Grand potential of free fermions on the dual martini lattice with two types of bond at T = 1

The infinite dual martini lattice has sites A and B in each cell (r₁,r₂). With a bare letter meaning cell 0, the bonds of type 1 are the translates of A–A(1,0), A–A(0,1), A–B, A–B(−1,0) and A–B(0,−1); those of type 2 are the translates of A–A(1,−1). Spinless fermions hop with the one-particle matrix h, whose elements are −2 on type 1 and −1 on type 2, with site energies −1 measured from the chemical potential. With Boltzmann's constant 1, bound W = −1/2 − T ln 2 − Ω, where Ω is the grand potential per site.

Bounds are rounded outwards (lower ones down, upper ones up), and the gaps between them come from the printed numbers.

Over h's eigenvalues ε, Ω = ⟨ε⟩/2 − T⟨ln 2cosh(ε/2T)⟩. So W is the mean of g(x) = ln cosh((1/2)√x) over the spectrum of x = h². As a sum of T ln(1 + x/ν²) over Matsubara frequencies ν, g has derivatives of alternating sign. The absolute entries of h map the site weights (2, 1) to (28, 13), at most 14 times as much, so x ≤ 196.

Summing the squares in a row of hᵏ gives the diagonal of h²ᵏ.
At A, h²: 7×2² + 3×1² = 31; h⁴: 31² + 2×14² + 5×12² + 2×10² + 3×8² + 2×6² + 12×4² + 2×2² + 2×1² = 2739.
At B, h²: 3×2² + 1² = 13; h⁴: 13² + 12² + 2×10² + 8² + 2×6² + 10×4² + 2×2² = 817; h⁶: 2×124² + 122² + 77² + 72² + 2×66² + 2×52² + 4×48² + 2×44² + 4×40² + 2×24² + 5×16² + 4×12² + 2×10² + 10×8² + 2×4² + 2×2² = 94245.

For k = 0, 1, …, the moments mₖ = ⟨xᵏ⟩ begin 1, 22, 1778, 222259, 31904314, 4890216257, 780003923543. The means of (196 − x)xᵏ begin 174, 2534, 126229, 11658450, 1363029287, 178478462829.

A Gauss, Radau or Lobatto rule replaces the spectrum by a few weighted nodes with the same moments up to order K, fixing none, one or both ends of x's range as nodes. The others are the roots of a polynomial that is orthogonal under the weight which vanishes at those ends. The rule integrates a Hermite interpolant of g, whose remainder has one sign, so rules with a node at 0 give lower bounds and the others upper bounds.
K = 1: Lobatto gives (87/98) g(0) + (11/98) g(196), so W ≥ 0.707.
   Gauss gives g(22), so W ≤ 1.662.
K = 2: Radau gives (647/889) g(0) + (242/889) g(889/11), so W ≥ 1.034.
   Radau gives 0.9590 g(1267/87) + 0.04099 g(196) ≈ 1.186 + 0.259, so W ≤ 1.445.
K = 3: Lobatto gives 0.6282 g(0) + 0.3480 g(49.81) + 0.02381 g(196) ≈ 0 + 0.987 + 0.150, so W ≥ 1.137.
   Gauss, from the roots of 1294x² − 183143x + 1728414, gives 0.9024 g(10.17) + 0.09763 g(131.4) ≈ 0.850 + 0.492, so W ≤ 1.342.
K = 4: Radau, from the roots of x² − 177.46x + 4239.0, gives 0.4985 g(0) + 0.4374 g(28.45) + 0.06413 g(149.0) ≈ 0 + 0.865 + 0.347, so W ≥ 1.212.
   Radau, from the roots of x² − 109.936x + 875.572, gives 0.86938 g(8.6440) + 0.11738 g(101.29) + 0.013242 g(196) ≈ 0.72019 + 0.50932 + 0.08352, so W ≤ 1.314.

Gaps are relative to the last row's midpoint, W ≈ 1.28, and some odd K are skipped.
K | W ≥ | W ≤ | gap/W
5 | 1.239 | 1.295 | 4.4%
6 | 1.257 | 1.287 | 2.3%
7 | 1.264 | 1.282 | 1.4%
8 | 1.2703 | 1.2793 | 0.70%
10 | 1.2744 | 1.2772 | 0.22%
12 | 1.27571 | 1.27659 | 0.069%
14 | 1.27609 | 1.27639 | 0.023%
16 | 1.27621 | 1.27632 | 0.0086%
18 | 1.276252 | 1.276289 | 0.0029%
20 | 1.276267 | 1.276280 | 0.0010%
These rules and 20 exact moments took 0.2 s. The high-temperature series begins with about 2.7500 − 9.2604 + 77.173 − 840.73 ≈ −770.1, with growing terms. Over a range of T, K = 8 gives:
T | W ≥ | W ≤
4 | 0.588772 | 0.588773
2 | 0.92993 | 0.93018
1 | 1.2703 | 1.2793
1/2 | 1.515 | 1.562
1/4 | 1.647 | 1.731

Now reverse the hopping's sign on the A–A(0,1) and A–B(0,−1) bonds.
At A, h²: 7×2² + 3×1² = 31; h⁴: 31² + 12² + 2×10² + 3×8² + 2×6² + 16×4² + 4×2² + 2×1² = 1843.
At B, h²: 3×2² + 1² = 13; h⁴: 13² + 12² + 8² + 2×6² + 10×4² + 4×2² = 625; h⁶: 2×96² + 90² + 61² + 5×40² + 2×36² + 2×24² + 2×22² + 5×16² + 4×12² + 10×8² + 2×6² + 6×4² + 2×2² = 45637.
The moments become 1, 22, 1234, 91651, 7696570, 692543857, …, first differing at m₂. With the same K for both models, it takes K = 5 to prove that this lowers Ω, by W ≥ 1.310 against the old bound, W ≤ 1.295.